Bounds on LiH₅⁶⁺ (pentagonal pyramid, R = 1.5 bohr) carried over from other molecules

Two electrons move in the continuum around fixed nuclei: Li is the apex of a pentagonal pyramid with every edge R, and H(1), H(2), H(3), H(4) and H(5) go round its base, where R = 1.5. In atomic units Ĥ = h₁ + h₂ + 1/r₁₂, with h = −∇²/2 − 3/r_Li − 1/r_H(1) − 1/r_H(2) − 1/r_H(3) − 1/r_H(4) − 1/r_H(5). Energies omit the nuclear repulsion, 5·1/1.5 + 5·3/1.5 + 5·1/2.427 ≈ 15.393. The point group is C5v, with Li at (0, 0, 0.49) and H(1) at (1.28, 0, −0.30) and the others placed by symmetry. How well do certified results for other charges and sizes bound the energy E of its lowest singlet and triplet, with no new integral?

Bounds are rounded outwards (lower ones down, upper ones up), with L/κ and its weighted sum rounded down and the cost of missing charge up. Percentages come from the printed numbers.

Let another molecule have the certified lower bound L, and fit on some of these centres when enlarged κ times. Scaling gives κT − ΣZ/r + 1/r₁₂ ≥ L/κ with its charges Z, where T is the kinetic energy. Averaging over equivalent placings shares those charges out. From a library of solved molecules of comparable charge and size, a linear program picks some, with weights w that use no more repulsion than Ĥ has (Σw ≤ 1), and leave a share t = 1 − Σwκ ≥ 0 of T. If charges totalling z are missing once w is rounded down, they and tT are bounded like a hydrogenic atom, which costs z²/t for singlets and 5z²/(8t) for triplets. Then E is at least Σ wL/κ less that cost. Each row names a molecule, its charges and the centres that it is put on, and κ is the first two centres' distance here over that in the molecule (rounded up if irrational).

singlets of diatomics | L | κ | Z at Li | Z at H(1) | L/κ | w
Li₂⁴⁺ (3, 3) on Li, H(1) | −11.539 | 1.5/2 = 0.75 | 3 | 0.6 | −15.386 | 0.236
Be₂⁶⁺ (4, 4) on Li, H(1) | −20.757 | 1.5/1.5 = 1 | 4 | 0.8 | −20.757 | 0.572
B₂⁸⁺ (5, 5) on H(1), H(3) | −29.508 | 2.427051/2 ≈ 1.21353 | 0 | 2 | −24.316 | 0.145
C₂¹⁰⁺ (6, 6) on H(1), H(3) | −43.354 | 2.427051/1.5 ≈ 1.61804 | 0 | 2.4 | −26.795 | 0.045
weighted sum |  | 0.99777365 | 2.996 | 0.9972 | −20.2357 | 0.998

With z = 0.004 + 5·0.0028 and t = 0.00222635, E ≥ −20.2357 − 0.1456 = −20.3813.

singlets of up to three centres | L | κ | Z at Li | Z at H(1) | L/κ | w
Li₂He⁶⁺ (3, 3, 2) on Li, H(1), H(2) | −15.419 | 1.5/1.5 = 1 | 3 | 1 | −15.419 | 1
weighted sum |  | 1 | 3 | 1 | −15.4190 | 1

No charge is missing, so E ≥ −15.4190.

singlets of up to six centres | L | κ | Z at Li | Z at H(1) | L/κ | w
HeH₅⁵⁺ (2, 1, 1, 1, 1, 1) on Li, H(1), H(2), H(3), H(4), H(5) | −8.075 | 1.5/2 = 0.75 | 2 | 1 | −10.767 | 0.764
LiHe₂⁵⁺ (3, 2, 2) on Li, H(1), H(2) | −11.419 | 1.5/2 = 0.75 | 3 | 0.8 | −15.226 | 0.157
Be₂Li⁹⁺ (4, 4, 3) on Li, H(1), H(2) | −26.987 | 1.5/1.25 = 1.2 | 4 | 1.4 | −22.490 | 0.078
weighted sum |  | 0.78435 | 2.311 | 0.9988 | −12.3707 | 0.999

With z = 0.689 + 5·0.0012 and t = 0.21565, E ≥ −12.3707 − 2.2399 = −14.6106. From above, the library's best singlet trial function for this shape, that of HeH₅⁵⁺ (2, 1, 1, 1, 1, 1) on Li, H(1), H(2), H(3), H(4), H(5), with κ = 0.75, has T ≤ 2.782, 1/r₁₂ ≤ 0.891 and Σ1/r ≥ 3.179 at Li and 1.077 at H(1)/H(2)/H(3)/H(4)/H(5), so E ≤ 2.782/0.75² + (0.891 − 3·3.179 − 5·1.077)/0.75 ≤ −13.762.

triplets of diatomics | L | κ | Z at Li | Z at H(1) | L/κ | w
Li₂⁴⁺ (3, 3) on Li, H(1) | −11.508 | 1.5/2 = 0.75 | 3 | 0.6 | −15.344 | 0.055
Li₂⁴⁺ (3, 3) on H(1), H(3) | −10.670 | 2.427051/3 ≈ 0.80902 | 0 | 1.2 | −13.189 | 0.09
Be₂⁶⁺ (4, 4) on Li, H(1) | −20.686 | 1.5/1.5 = 1 | 4 | 0.8 | −20.686 | 0.708
B₂⁸⁺ (5, 5) on H(1), H(3) | −29.508 | 2.427051/2 ≈ 1.21353 | 0 | 2 | −24.316 | 0.145
weighted sum |  | 0.99802365 | 2.997 | 0.9974 | −20.2025 | 0.998

With z = 0.003 + 5·0.0026 and t = 0.00197635, E ≥ −20.2025 − 0.0810 = −20.2835.

triplets of up to three centres | L | κ | Z at Li | Z at H(1) | L/κ | w
He₃⁴⁺ (2, 2, 2) on Li, H(1), H(2) | −7.643 | 1.5/2 = 0.75 | 2 | 0.8 | −10.191 | 0.25
Li₃⁷⁺ (3, 3, 3) on Li, H(1), H(2) | −16.639 | 1.5/1.5 = 1 | 3 | 1.2 | −16.639 | 0.5
BeHe₂⁶⁺ (4, 2, 2) on Li, H(1), H(2) | −16.367 | 1.5/1.5 = 1 | 4 | 0.8 | −16.367 | 0.125
BeHe₂⁶⁺ (4, 2, 2) on Li, H(1), H(2) | −18.946 | 1.5/1 = 1.5 | 4 | 0.8 | −12.631 | 0.125
weighted sum |  | 1 | 3 | 1 | −14.4920 | 1

No charge is missing, so E ≥ −14.4920.

triplets of up to six centres | L | κ | Z at Li | Z at H(1) | L/κ | w
HeH₅⁵⁺ (2, 1, 1, 1, 1, 1) on Li, H(1), H(2), H(3), H(4), H(5) | −7.230 | 1.5/2 = 0.75 | 2 | 1 | −9.640 | 1
weighted sum |  | 0.75 | 2 | 1 | −9.6400 | 1

With z = 1 and t = 0.25, E ≥ −9.6400 − 2.5000 = −12.1400. From above, the library's best triplet trial function for this shape, that of HeH₅⁵⁺ (2, 1, 1, 1, 1, 1) on Li, H(1), H(2), H(3), H(4), H(5), with κ = 0.75, has T ≤ 3.181, 1/r₁₂ ≤ 0.521 and Σ1/r ≥ 2.704 at Li and 1.104 at H(1)/H(2)/H(3)/H(4)/H(5), so E ≤ 3.181/0.75² + (0.521 − 3·2.704 − 5·1.104)/0.75 ≤ −11.826.

Solving this system directly shows the losses. In brackets is each bound's distance from the direct upper bound, relative to the ionization energy (the ion's ground energy, from a separate trial function, less this level's upper bound: −7.869 + 14.050 = 6.181 for ¹A₁, −7.869 + 11.907 = 4.038 for ³A₁):

spin | direct enclosure | direct, without electron repulsion | carried lower bounds | carried upper bound
singlet | [−14.051149, −14.050902] | −15.742 (27%) | −20.3813 (102%), −15.4190 (22%), −14.6106 (9.1%) | −13.762 (4.7%)
triplet | [−11.90946, −11.90746] | −12.651 (18%) | −20.2835 (207%), −14.4920 (64%), −12.1400 (5.8%) | −11.826 (2.0%)

The carried bounds alone put the triplet at least 1.6220 above the singlet.